The fourth S° level of four bosons on a centre of charge 6, by projecting the repulsion

Four identical spinless bosons of unit mass and charge −1 move around a fixed charge Z = 6. In the continuum and in atomic units, H = Σᵢ(pᵢ²/2 − 6/rᵢ) + Σᵢ<ⱼ 1/rᵢⱼ. The sector S° has L = 0 and odd parity, with multiplets at E₁ ≤ E₂ ≤ …. Enclose E₄.

Bounds and ranges are rounded outwards (lower ends down, upper ends up), with the blocks' levels rounded down. The shares kept and each step's gap come from the printed numbers.

Without repulsion the orbitals lie at −18/n², and S° begins with 1s2p3p4p and 1s2p3d4d at −25.625; 1s2p3p5p and 1s2p3d5d at −25.22; 1s2p3p6p and 1s2p3d6d at −25. So E₄ ≥ −25.22. As Z → ∞ the fourth level becomes 95.5% 1s2p3d5d and 4.5% 1s2p3p5p. The hydrogenic Slater integrals of 1s2p3d5d, in units of Z, are F⁰ = 59/243, G¹ = 112/2187 for 1s2p; F⁰ = 1819/16384, G² = 81/65536 for 1s3d; F⁰ = 402821/10077696, G² = 99875/272097792 for 1s5d; F⁰ = 207677/1953125, F² = 14502/390625, G¹ = 0.03737, G³ = 0.02180 for 2p3d; F⁰ = 0.03881, F² = 0.006179, G¹ = 0.005496, G³ = 0.003455 for 2p5d; F⁰ = 0.03545, F² = 0.008320, F⁴ = 0.004077, G⁰ = 0.001784, G² = 0.002837, G⁴ = 0.002446 for 3d5d.

For a projector P on pair functions, Cauchy–Schwarz gives 1/r₁₂ ≥ P(P r₁₂ P)⁻¹P (Bazley). With a single function this replaces ⟨1/r₁₂⟩ by 1/⟨r₁₂⟩. At Z = 6 the six pairs of 1s2p3d5d S° are:
pair | number | ⟨1/r₁₂⟩ | ⟨r₁₂⟩ | share kept
1s2p P° | 1 | F⁰ + G¹/3 = 1.559 | 0.8514 | 75%
1s3d D | 1 | F⁰ + G²/5 = 0.6676 | 1.768 | 85%
1s5d D | 1 | F⁰ + G²/5 = 0.2403 | 5.757 | 72%
2p3d D° | 1 | F⁰ − F²/5 − G¹/5 + 3G³/35 = 0.5598 | 2.025 | 88%
2p5d D° | 1 | F⁰ − F²/5 − G¹/5 + 3G³/35 = 0.2206 | 5.832 | 78%
3d5d Pᵉ | 1 | F⁰ + F²/7 − 4F⁴/21 − G⁰ − G²/7 + 4G⁴/21 = 0.2048 | 6.005 | 81%
Summed over pairs, that keeps 2.75 of a repulsion of 3.45. With 1s2p3p5p mixed in, the first-order repulsion is 0.57621Z = 3.46.

Let P cover all pairs from 1s, 2p–5p, 3d–5d, so that a boson outside this set feels no repulsion. Lower all omitted orbitals of each l to the first of them, written for instance ≥4f (Fox). This comparison Hamiltonian splits into blocks. The inner block, with all four in the set, has 112 states, starting at −22.696, −22.559, −22.382 and −22.220. The others have infinitely degenerate levels. Here are the lowest few, one for each symmetry of the core, which is named by its largest component:
1s2p P° + ≥4f, ≥4f: −21.260 − 18/16 − 18/16 ≥ −23.510
1s2p3p Pᵉ + ≥6p: −22.306 − 18/36 ≥ −22.806
1s2p3d D° + ≥6d: −22.222 − 18/36 ≥ −22.722
1s + ≥4f, ≥4f, ≥4f: −18.000 − 18/16 − 18/16 − 18/16 ≥ −21.375
The first undercuts −22.220, so E₄ ≥ −23.510.

Next we add hydrogenic shells or compact orbitals r^(l+j) exp(−4.8r), j = 0, 1, …, whose one-boson levels are also replaced by lower bounds. Compact (1,1) means one s and one p in all. At each step E₄ lies above the lesser of the two block columns, and below full CI in the same orbitals, all verified in interval arithmetic. Gaps are relative to 2.975, the best CI energy's rise above −25.22, and times leave out the integrals and the other moves.
step | added | states | inner block's fourth level | lowest other block | CI | gap | seconds | other moves tried, and their gaps
1 | 1s, 2p–5p, 3d–5d | 112 | −22.220 | P° + ≥4f, ≥4f at −23.510 | −21.690 | 61% | 0.1 | –
2 | 6p–7p, 6d–7d, 4f–5f, 5g | 1878 | −22.440 | Pᵉ + ≥8p at −22.580 | −22.201 | 13% | 0.4 | –
3 | compact (1,1) | 2522 | −22.344 | Pᵉ + ≥8p at −22.480 | −22.228 | 8.5% | 0.4 | 8p–9p, 8d: 9.1%
4 | 8p–9p, 8d | 5111 | −22.348 | Pᵉ + ≥10p at −22.376 | −22.230 | 4.9% | 0.7 | –
5 | compact (2,2,1) | 8252 | −22.290 | Pᵉ + ≥10p at −22.313 | −22.241 | 2.4% | 1.1 | 10p, 9d: 3.9%
6 | 10p, 9d | 12135 | −22.289 | Pᵉ + ≥11p at −22.281 | −22.241 | 1.6% | 1.8 | compact (3,3,2,1): 1.8%
7 | compact (3,3,2,1) | 21362 | −22.274 | Pᵉ + ≥11p at −22.267 | −22.243 | 1.0% | 3.6 | 11p, 10d: 1.6%
8 | compact (5,4,3,2) | 36248 | −22.266 | Pᵉ + ≥11p at −22.260 | −22.244 | 0.74% | 7.0 | 11p, 10d: 1.0%
9 | compact (7,6,5,4,3) | 111896 | −22.262 | Pᵉ + ≥11p at −22.253 | −22.245 | 0.57% | 66 | –
Step 2 moves the limiting block's ≥4f to ≥6f for two bosons, worth 18(1/16 − 1/36 + 1/16 − 1/36) = 1.25, and the bound, now set by Pᵉ + ≥8p, gains 0.930. Step 4 moves the limiting block's ≥8p to ≥10p, worth 18(1/64 − 1/100) = 0.101, and the bound, now set by Pᵉ + ≥10p, gains 0.104. Thus −22.262 ≤ E₄ ≤ −22.245, from step 9.

These diagnostics are uncertified, and use unrounded values. The last CI state's repulsion of 2.46 comes mainly from the pair symmetries below. The fourth column is the share that the projection misses in each step's own CI state. The last is how far the fourth inner level, whichever state that then is, falls if this symmetry's repulsion is dropped.
symmetry | pairs | repulsion | missed at steps 1–9 | fall
P° | 1.67 | 1.43 | 20%, 12%, 4.9%, 4.7%, 2.3%, 2.3%, 1.5%, 1.2%, 0.75% | 1.96
D | 1.33 | 0.415 | 16%, 2.2%, 2.0%, 1.9%, 0.53%, 0.52%, 0.12%, 0.095%, 0.032% | 0.518
D° | 1.33 | 0.361 | 11%, 1.3%, 1.3%, 1.2%, 1.0%, 1.0%, 0.55%, 0.33%, 0.084% | 0.406
Pᵉ | 1.67 | 0.251 | 11%, 2.0%, 2.0%, 1.4%, 0.86%, 0.85%, 0.68%, 0.56%, 0.39% | 0.485
In all 0.012 is missed, 88% of it in P° pairs, against a last gap of 0.017. Traces aside, the CI state (in brackets, the inner block's) has 1.000 (1.000) s, 1.671 (1.708) p and 1.329 (1.291) d bosons, and in unscreened orbitals it includes 37% (36%) 1s2p3d6d, 19% (20%) 1s2p3p7p, 8.6% (8.4%) 1s2p3d4d and 7.6% (7.6%) 1s2p4d6d. At Z = 6 these occupations aren't those of 1s2p3d5d, the leading configuration at large Z.

Only a core of unnatural parity couples with a free boson to S°. The S° continuum starts at the lowest Pᵉ level of three bosons, which a separate calculation puts in [−22.091, −22.090]. So E₄ is bound by 0.154 to 0.172. Step 9's other eigenvalues put E₁ in [−22.484, −22.467], E₂ in [−22.384, −22.368] and E₃ in [−22.329, −22.312]. With the inner block's next level in place of its fourth, the best step gives only E₅ ≥ −22.253, which proves no gap above E₄.

Beyond first order, Δ = E₄ + (1261/1800)Z² − 0.57621Z lies in [−0.500, −0.482]. Projection and CI at other charges give:
Z = 4 (1s, 2p–12p, 3d–10d, 4f–7f, 5g–7g, 6h–7h + 14 compact): E₄ in [−9.445, −9.399], Δ in [−0.541, −0.494]
Z = 10 (1s, 2p–7p, 3d–7d, 4f + 25 compact): E₄ in [−64.807, −64.773], Δ in [−0.514, −0.479]